Bound states of a tree with one attractive vertex and four leads

The wires are AB, AC, BD, DE, EF, EG, FH, GJ, HI, HK of length 1. Half-infinite leads start at C, E, F and I. A continuous ψ has the energy ∫ψ′² + Σαψ(vertex)², with α = −1 at I; α = 0 at F; α = 1 at A, E, G, H, J and K; α = 2 at B and D; α = 3 at C. Count the levels λ = −κ² below the continuum, and bound them.

Bounds on λ and κ are rounded outwards (lower ones down, upper ones up), and for the supersolution κ coth κℓ is rounded down and κ/sinh κℓ up. Percentages and factors come from the printed bounds, and are rounded up.

For given vertex values, named after the vertices, the least energy is approached with ψ linear on the wires and nearly constant on the leads:

3A² + 4B² + 4C² + 4D² + 4E² + 2F² + 3G² + 4H² + 2J² + 2K² − 2AB − 2AC − 2BD − 2DE − 2EF − 2EG − 2FH − 2GJ − 2HI − 2HK
= 4(C − A/4)² + (11/4)(A − 4B/11)² + (40/11)(B − 11D/40)² + (149/40)(D − 40E/149)² + 2(J − G/2)² + (5/2)(G − 2E/5)² + (2482/745)(E − 745F/2482)² + (4219/2482)(F − 2482H/4219)² + 2(K − H/2)² + (24569/8438)(H − 8438I/24569)² − (8438/24569)I².

With one negative square, there is exactly one negative level.

Cutting every wire at its midpoint lowers all levels, and forcing ψ = 0 at a vertex's neighbours raises the lowest. Either way, each attractive vertex is left at the centre of a star, whose κ solves one equation.

vertex | cut star | pinned star
I | κ[1 + tanh(κ/2)] = 1, κ ≤ 0.739 | unbound: Σ1/ℓ = 1 ≥ 1

So λ₁ ≥ −0.547. No pinned star binds, though the network does.

For given vertex values, the least energy plus κ²∫ψ² is a quadratic form. Its matrix Q has the diagonal α + κ×(leads) + Σκ coth κℓ and the off-diagonals −κ/sinh κℓ. At κ = 0.29, (κ coth κℓ, κ/sinh κℓ) is (1.027, 0.987) for ℓ = 1. Rounded down and applied to (1, 1, 1, 2, 5, 16, 2, 32, 100, 1, 16), Q gives

A: 3.054×1 − 0.987×(1 + 1) = 1.08
B: 4.054×1 − 0.987×(1 + 2) = 1.093
C: 4.317×1 − 0.987×1 = 3.33
D: 4.054×2 − 0.987×(1 + 5) = 2.186
E: 4.371×5 − 0.987×(2 + 16 + 2) = 2.115
F: 2.344×16 − 0.987×(5 + 32) = 0.985
G: 3.054×2 − 0.987×(5 + 1) = 0.186
H: 4.081×32 − 0.987×(16 + 100 + 16) = 0.308
I: 0.317×100 − 0.987×32 = 0.116
J: 2.027×1 − 0.987×2 = 0.053
K: 2.027×16 − 0.987×32 = 0.848

Such a positive vector with no negative row (a supersolution) makes Q positive semidefinite, so λ₁ ≥ −0.0841. In general Q has one negative pivot for each level below −κ². Take the pivots from A to K.

At κ = 0.285 they are 3.05, 3.74, 3.97, 3.79, 4.11, 2.10, 2.79, 3.61, 0.043, 1.67, 0.048, and at 0.284 the negative one is K's −0.0082, so −0.08123 ≤ λ₁ ≤ −0.08065.

Against that upper bound, κ² of the deepest cut star overstates the binding energy by at most a factor of 6.8, and the supersolution, with κ set just above the numerical ground state's, overstates it by at most 4.3%.

With R the inverse of the zero-energy form's matrix, changing one α by −1/Rᵥᵥ makes that form singular, and a level passes through zero.

vertex | α | Rᵥᵥ | the count becomes
A | 1 | 0.4029 | 2 for α < about −1.48
B | 2 | 0.2972 | 2 for α < about −1.36
C | 3 | 0.2752 | 2 for α < about −0.634
D | 2 | 0.2939 | 2 for α < about −1.40
E | 1 | 0.3532 | 2 for α < about −1.83
F | 0 | 0.5883 | 2 for α < about −1.70
G | 1 | 0.4565 | 2 for α < about −1.19
H | 1 | 0 | 1 for every α
I | −1 | −2.912 | 0 for α ≥ about −0.657
J | 1 | 0.6141 | 2 for α < about −0.628
K | 1 | 1/2 | 2 for α < −1